An image state outside a metal in a pressing field

The image charge is 1, so v = 0.25/z. In atomic units H = −½ d²/dz² + V on the continuum z > 0, with a hard wall at 0 and V = −v + 0.002z. Enclose E, the lowest level.

Bounds are rounded outwards (lower ones down, upper ones up), and coefficients so as to lower each tangent and raise the parabola; even an exact value may get a small safety margin. Gaps and percentages come from the printed numbers.

Since V ≥ −0.25/z, the Coulomb level with no nodes, n = 1, gives E ≥ −0.25²/(2·1²) = −1/32. V is convex in 1/z, so it lies above its tangent at z = 3.7, 0.01479 − 0.2774/z. Hence E ≥ 0.01479 − 0.2774²/(2·1²) ≥ −0.02369. V is concave in z², so it lies below the parabola −0.04927 + 0.0005649z² that touches at z = 6.7. Its frequency is ω = √0.0011298, so E ≤ −0.04927 + 1.5ω ≤ 0.00115.

The positive function ψ = z (z + 91)^(60.06) exp(−0.91z) has
  Hψ/ψ = V − 0.41405 + 0.25/z + 55.3146/(z + 91) − 1773.5718/(z + 91)².
Interval arithmetic shows that this exceeds −0.0206 everywhere, so by Barta's theorem E does too.
Some values, each from the unrounded v:
z | V | tangent | parabola | Hψ/ψ
0.2 | −1.25 | −1.37 | −0.0492 | −0.0204
0.5 | −0.499 | −0.540 | −0.0491 | −0.0204
1 | −0.248 | −0.263 | −0.0487 | −0.0203
3 | −0.0773 | −0.0777 | −0.0442 | −0.0203
4 | −0.0545 | −0.0546 | −0.0402 | −0.0203
5 | −0.0400 | −0.0407 | −0.0351 | −0.0203
8 | −0.0153 | −0.0199 | −0.0131 | −0.0203
10 | −0.00500 | −0.0130 | 0.00722 | −0.0202
30 | 0.0517 | 0.00554 | 0.459 | −0.0180

Temple's E ≥ ⟨H⟩ − variance/(ρ − ⟨H⟩) needs a floor ρ under all but one level. The tangent at z = 9.5, with n = 2, gives 0.03799 − 0.4306²/(2·2²) ≥ 0.01481. That is used as ρ. The trial φ = z (1 + 0.1z)exp(−0.35z) has Hφ = z (−0.01625 − 0.006125z)exp(−0.35z) + (V + 0.25/z)φ, so ⟨H⟩ ≈ 0.03984 − 0.07051 + 0.01040 = −0.02027, the first term being kinetic, with variance 2.01e-6. Subtracting 2.01e-6/0.0351 gives E ≥ −0.02033.

Lehmann's and Ritz's bounds from z (1 + (α − 0.25)z)exp(−αz), with a geometric sequence of α chosen afresh in each row. The moments (uncertified) are Ritz's, and the variance is that of the mixture with the highest Temple bound. Gaps are relative to the last ⟨v⟩.
functions | first α | ratio | ⟨z⟩ | ⟨v⟩ | variance | lower | upper | gap/⟨v⟩ | seconds, given the α
1 | 0.35 | – | 5.20 | 0.0705 | 2.0e-6 | −0.020323 | −0.020265 | 8.1e-4 | 0.01
2 | 0.39 | 1.2 | 5.10 | 0.0711 | 2.1e-7 | −0.0203014 | −0.0202956 | 8.1e-5 | 0.01
3 | 0.28 | 1.3 | 5.10 | 0.0712 | 6.7e-8 | −0.0202987 | −0.0202971 | 2.2e-5 | 0.01
5 | 0.3 | 1.3 | 5.10 | 0.0712 | 4.1e-9 | −0.020297472 | −0.020297376 | 1.3e-6 | 0.02
8 | 0.2 | 1.2 | 5.10 | 0.0712 | 3.0e-11 | −0.02029738718 | −0.02029738639 | 1.1e-8 | 0.03

So −0.02029738718 ≤ E ≤ −0.02029738639. Half of the variance comes from z < 13 with one function, and from z < 30 with 8. Relative to ⟨v⟩, the earlier lower bounds fall short of the best upper one by 15% (Coulomb), 4.8% (tangent) and 0.43% (Barta).

Some low levels:
level | tangent | parabola | lower | upper
1 | −0.02369 | 0.00115 | −0.020298 | −0.020297
2 | 0.01481 | 0.04031 | 0.024683 | 0.024684
3 | 0.03308 | 0.06374 | 0.049120 | 0.049121
4 | 0.04678 | 0.08283 | 0.068356 | 0.068370